Is there a gap in a qutrit chain with the moves 01 ↔ 10 and 02 ↔ 20?

Each site of an infinite chain has the states |0⟩, |1⟩, |2⟩, and H = Σhᵢ, where hᵢ acts on 2 consecutive sites as 3P₁ + P₂ + P₃, with orthogonal projectors on
P₁: 2|01⟩ − |10⟩
P₂: 3|02⟩ − |20⟩
P₃: the span of |00⟩, |12⟩
Bound Δ, the infimum of the positive spectrum over all finite defects and domain walls between zero-energy states.

All bounds are rounded outwards (lower ones down, upper ones up). The percentage after “at least” comes from the printed bounds, and is rounded down.

The moves conserve the counts N(1) and N(2). Up to period 3, the repeating patterns on which no term acts are 1 and 2.

Upper bounds. H maps a finite defect in such patterns only to other shapes and positions of it, and any positive level among these is at least Δ (z is the Bloch phase per step, tried at ±1). A search of hundreds of defects for low levels gave these examples:
- …111 0 111… only hops, in steps of 1. On it 5H = 15 − 6z − 6z⁻¹. At z = 1 this is 3/5.
- …222 0 222… only hops, in steps of 1. On it 10H = 10 − 3z − 3z⁻¹. At z = 1 this is 2/5.

On 3 sites, h₁+h₂ splits the strings on which it acts into connected classes:
000: 2
001 010 100: [[17,−6,0], [−6,15,−6], [0,−6,8]]/5, characteristic polynomial 25x³ − 200x² + 439x − 228, eigenvalues 0.754, 2.61, 4.64
002 020 200: [[19,−3,0], [−3,10,−3], [0,−3,11]]/10, eigenvalues 7/10, 13/10, 2
011 101 110: [[12,−6,0], [−6,15,−6], [0,−6,3]]/5, eigenvalues 0, 9/5, 21/5
012 102 120: [[34,−12,0], [−12,15,−3], [0,−3,11]]/10, characteristic polynomial 25x³ − 150x² + 224x − 93, eigenvalues 0.723, 1.29, 3.99
021 201 210: [[9,−3,0], [−3,25,−12], [0,−12,6]]/10, characteristic polynomial x(25x² − 100x + 69), eigenvalues 0, (10 − √31)/5, (10 + √31)/5
022 202 220: [[9,−3,0], [−3,10,−3], [0,−3,1]]/10, eigenvalues 0, 7/10, 13/10
112 (and 3 more with this spectrum): 1

Lower bounds. Let εₘ be the least nonzero level of m consecutive terms with open ends. Terms more than 1 apart commute, so their products are ≥ 0, and ‖h‖ ≤ 3. Squaring the block and adding its translates, as Knabe did, then gives Δ ≥ (mεₘ − 3)/(m − 1). Gosset and Mozgunov's weights j(m + 1 − j) on the terms give (ε₇ − 1/4) at m = 7. A semidefinite program also finds a γ for which H² − γH splits into positive m-term pieces and positive distant products, so Δ ≥ γ.
m | largest matrix | εₘ ≥ | in the class of | Knabe | Gosset–Mozgunov | unknowns in the program | γ | seconds
2 | 3 | 7/10 | 002 | none | none | 4 | 0.399999 | 0.03
3 | 6 | 0.5757 | 0022 | none | none | – | not run | 0.02
4 | 10 | 0.5145 | 00222 | none | none | – | not run | 0.03
5 | 20 | 0.4803 | 002222 | none | 0.0565 | – | not run | 0.09
6 | 35 | 0.4594 | 0022222 | none | 0.143 | – | not run | 0.2
7 | 70 | 0.4456 | 00222222 | 0.0198 | 0.1956 | – | not run | 0.5

A short certificate, checked exactly, is M = {h₁,h₂} + ΣᵢΣ_P aᵢ(P) g(P) Pᵢ ≥ 0, where h = Σg(P) P:
projector | g | a₁, a₂ | g − Σa
P₁ | 3 | 5/3, 14/15 | 2/5
P₂ | 1 | 3/10, 3/10 | 2/5
P₃ | 1 | 1/4, 7/20 | 2/5
The anticommutators have total weight 1 at distance 1, as in H², and farther terms commute and have products ≥ 0. So the translates of M add up to at most H² − (2/5)H, and Δ ≥ 2/5. On each class of connected states on which a term acts, M is
000: 13/5
001 010 100: [[729,−520,144], [−520,744,−392], [144,−392,255]]/100, eigenvalues 0.0130, 3.39, 13.9
002 020 200: [[232,−66,9], [−66,48,−42], [9,−42,58]]/100, characteristic polynomial 400x³ − 1352x² + 847x − 12, eigenvalues 0.0145, 0.809, 2.56
011 101 110: [[100,−122,36], [−122,153,−46], [36,−46,14]]/25, characteristic polynomial x(625x² − 6675x + 546), eigenvalues 0, 0.0824, 10.6
012 102 120: [[915,−428,36], [−428,235,−57], [36,−57,48]]/100, eigenvalues 0.000909, 0.733, 11.2
021 201 210: [[27,−81,36], [−81,275,−124], [36,−124,56]]/100, characteristic polynomial x(1250x² − 4475x + 138), eigenvalues 0, 0.0311, 3.55
022 202 220: [[27,−36,9], [−36,48,−12], [9,−12,3]]/100, eigenvalues 0 (×2), 39/50
112 (and 1 more with this spectrum): 7/20
121 (and 1 more with this spectrum): 1/4

The certificate meets the last defect's level, so Δ = 2/5 exactly. The level ε₇ exceeds Δ by at least 11%.